Bounds on ground-state correlations in the infinite-U Hubbard model on a chain with four-rings and three sites per cell at n = 1/3

Spin-½ electrons move on an infinite one-dimensional lattice with sites A, B and C in each cell, and the operators c are projected so that no site is doubly occupied. Each cell's bonds, with the far end's cell offset in brackets, are of three types:
  α: A–B, A–C
  β: A–A(1)
  γ: B–C(1)
Coordination numbers are 4 for A, and 2 for B and C.

  H = −Σ_bonds t T_ij,

with T_ij = Σ_σ (c†_iσ c_jσ + h.c.) and n_i = n_i↑ + n_i↓. Here t = 1. There are n = 1/3 electrons per site, or 1 per cell, and e is the ground-state energy per site. What can be proved about ⟨S(B0)·S(C1)⟩ and ⟨n(B0)⟩, with S_i the spin at i, and about other local means, in any ground state averaged over the translations and point symmetries of H? Sites are named by position, so B1 is site B of cell 1.

Bounds and proved ranges are rounded outwards (lower ends down, upper ends up), and a tiny safety margin can shift even round values. Percentages and ratios come from the printed numbers.

Averaging also over spin rotations changes none of the means bounded here. The state's expectation values (moments) have the given density, and obey four more kinds of constraint. Minimizing and maximizing a mean over all symmetric moments that do so is a semidefinite program, whose dual certifies the range.

Positivity: ⟨O†O⟩ ≥ 0 for every O on one bond, and for all linear combinations of the following. Operators are taken from windows: those of radius 0 to 5, counted in bonds, around the site B0 hold 1, 3, 6, 11, 17 and 23 sites. The largest supplies c_i. That of radius 2 supplies S_i; n_i; c†_i c_j; c_i c_j; ñ_i c_j; S_i c_j; S_i S_j. Here a pair i, j is a bond; ñ_i = n_i − 2/3. Adjoints and all spin components are included. Positivity is also imposed for all O on the sites A0 B0 C0 A1 C1. These involve 826 moments and give e ≥ −0.6906.

Energy: a ground state lies below every trial state. Uncorrelated sites, filled at random, have energy 0. A Fermi sea with one fixed spin direction on each site (a net spin of 0.17 per site) gives e ≤ −0.6228. Matrix-product states of bond dimension 16, 40 and 100 give e ≤ −0.6600, −0.6616 and −0.6619. So the moments' energy is held below −0.6619.

Stationarity: ⟨[H, O]⟩ = 0 for every number-conserving O. A search among O of low degree gave 18 independent equations with no new moments, raising the bound to −0.6896. An example follows. We write S_ij = ½ c†_i σ c_j + h.c. (σ being the Pauli matrices).
O = Σ_σ c†_iσ c_jσ − h.c., with i = B1, j = A1, gives after merging equivalent terms
  −2⟨n(A1)⟩ + 2⟨n(B1)⟩ + ⟨T(B1,C1)⟩ + ⟨T(A0,B1)⟩ − 0.5⟨n(A1) T(B1,C1)⟩ + 2⟨S(A1)·S(B1,C1)⟩ − 0.5⟨n(A1) T(B1,A2)⟩ + 2⟨S(A1)·S(B1,A2)⟩ + 0.5⟨n(B1) T(A1,C2)⟩ − 2⟨S(B1)·S(A1,C2)⟩ − 0.5⟨n(A1) T(A0,B1)⟩ + 2⟨S(A1)·S(A0,B1)⟩ = 0.
From the best trial state's unrounded means these terms are about −0.76756, 0.61622, 0.31716, 0.19816, −0.03259, −0.13594, −0.05444, −0.12318, 0.02216, 0.08710, −0.01070 and −0.11638, with sum 0.00001. Without stationarity, the moments found at the lowest and highest ⟨S(B0)·S(C1)⟩ make it 0.31 and 0.09.

Stability: the state is a ground state of H − μN for some chemical potential μ, so ⟨O†[H − μN, O]⟩ ≥ 0. This is imposed for linear combinations of one-site operators from the window of radius 2. Since μ is unknown, they have to conserve N. For Hermitian O it is the sum rule ⟨[O, [H, O]]⟩ ≥ 0:
  O = n(B0) gives ⟨T(A0,B0)⟩ + ⟨T(B0,C1)⟩ ≥ 0.

The table has the proved ranges as constraints are added, and then as some are weakened again.
constraints | ⟨S(B0)·S(C1)⟩ | ⟨n(B0)⟩ | seconds
single bonds and energy | −0.252 to 0.084 | 0.126 to 0.447 | <0.1
positivity and energy | −0.055 to 0.014 | 0.229 to 0.373 | 5
+ stationarity | −0.046 to 0.007 | 0.267 to 0.334 | 5
+ stability | −0.046 to 0.007 | 0.267 to 0.334 | 5
all four, with the mean-field ceiling −0.6228 | −0.081 to 0.023 | 0.247 to 0.359 | 5
no energy ceiling | −0.326 to 0.106 | 0.139 to 0.501 | 5
no energy ceiling and no stability | −0.326 to 0.106 | 0.139 to 0.501 | 4
For ⟨S(B0)·S(C1)⟩, stationarity narrows the range by 23%. With no ceiling it is 8.2 times as wide. For ⟨n(B0)⟩, stationarity narrows the range by 53%. With no ceiling it is 5.4 times as wide.

With all constraints, the proved ranges are these, beside uncertified values.
mean | bonds apart | proved range | best trial state | mean field
⟨n(B0)⟩ | 0 | 0.267 to 0.334 | 0.308 | 0.333
⟨n(A0)⟩ | 0 | 0.333 to 0.466 | 0.384 | 0.333
⟨T(B0,C1)⟩ | 1 | 0.388 to 0.641 | 0.546 | 0.623
⟨T(A0,B0)⟩ | 1 | 0.430 to 0.612 | 0.509 | 0.450
⟨T(A0,A1)⟩ | 1 | 0.286 to 0.555 | 0.421 | 0.345
⟨T(C0,A1)⟩ | 2 | 0.001 to 0.350 | 0.198 | 0.000
⟨T(A0,C1)⟩ | 2 | 0.348 to 0.470 | 0.404 | 0.333
⟨T(A0,A2)⟩ | 2 | −0.231 to 0.336 | 0.103 | 0.000
⟨S(B0)·S(C1)⟩ | 1 | −0.046 to 0.007 | −0.013 | 0.004
⟨S(A0)·S(B0)⟩ | 1 | −0.057 to 0.007 | −0.033 | 0.015
⟨S(A0)·S(A1)⟩ | 1 | −0.115 to 0.027 | −0.032 | 0.020
⟨n(A0) n(A1)⟩ | 1 | 0.048 to 0.205 | 0.115 | 0.081
⟨n(A0) n(B0)⟩ | 1 | 0.032 to 0.093 | 0.065 | 0.060
⟨n(B0) n(C1)⟩ | 1 | 0.005 to 0.070 | 0.025 | 0.014
⟨n(C0) n(A1)⟩ | 2 | 0.033 to 0.186 | 0.113 | 0.111
⟨n(B0) n(C0)⟩ | 2 | 0.014 to 0.145 | 0.084 | 0.111

The sign of the spin correlation is left open for ⟨S(B0)·S(C1)⟩, ⟨S(A0)·S(B0)⟩ and ⟨S(A0)·S(A1)⟩. The ranges exclude the mean-field value of ⟨T(C0,A1)⟩, ⟨T(A0,C1)⟩ and ⟨S(A0)·S(B0)⟩. The energy itself is known to 4.2% of the 0.6619 gained over the uncorrelated sites: −0.6896 ≤ e ≤ −0.6619.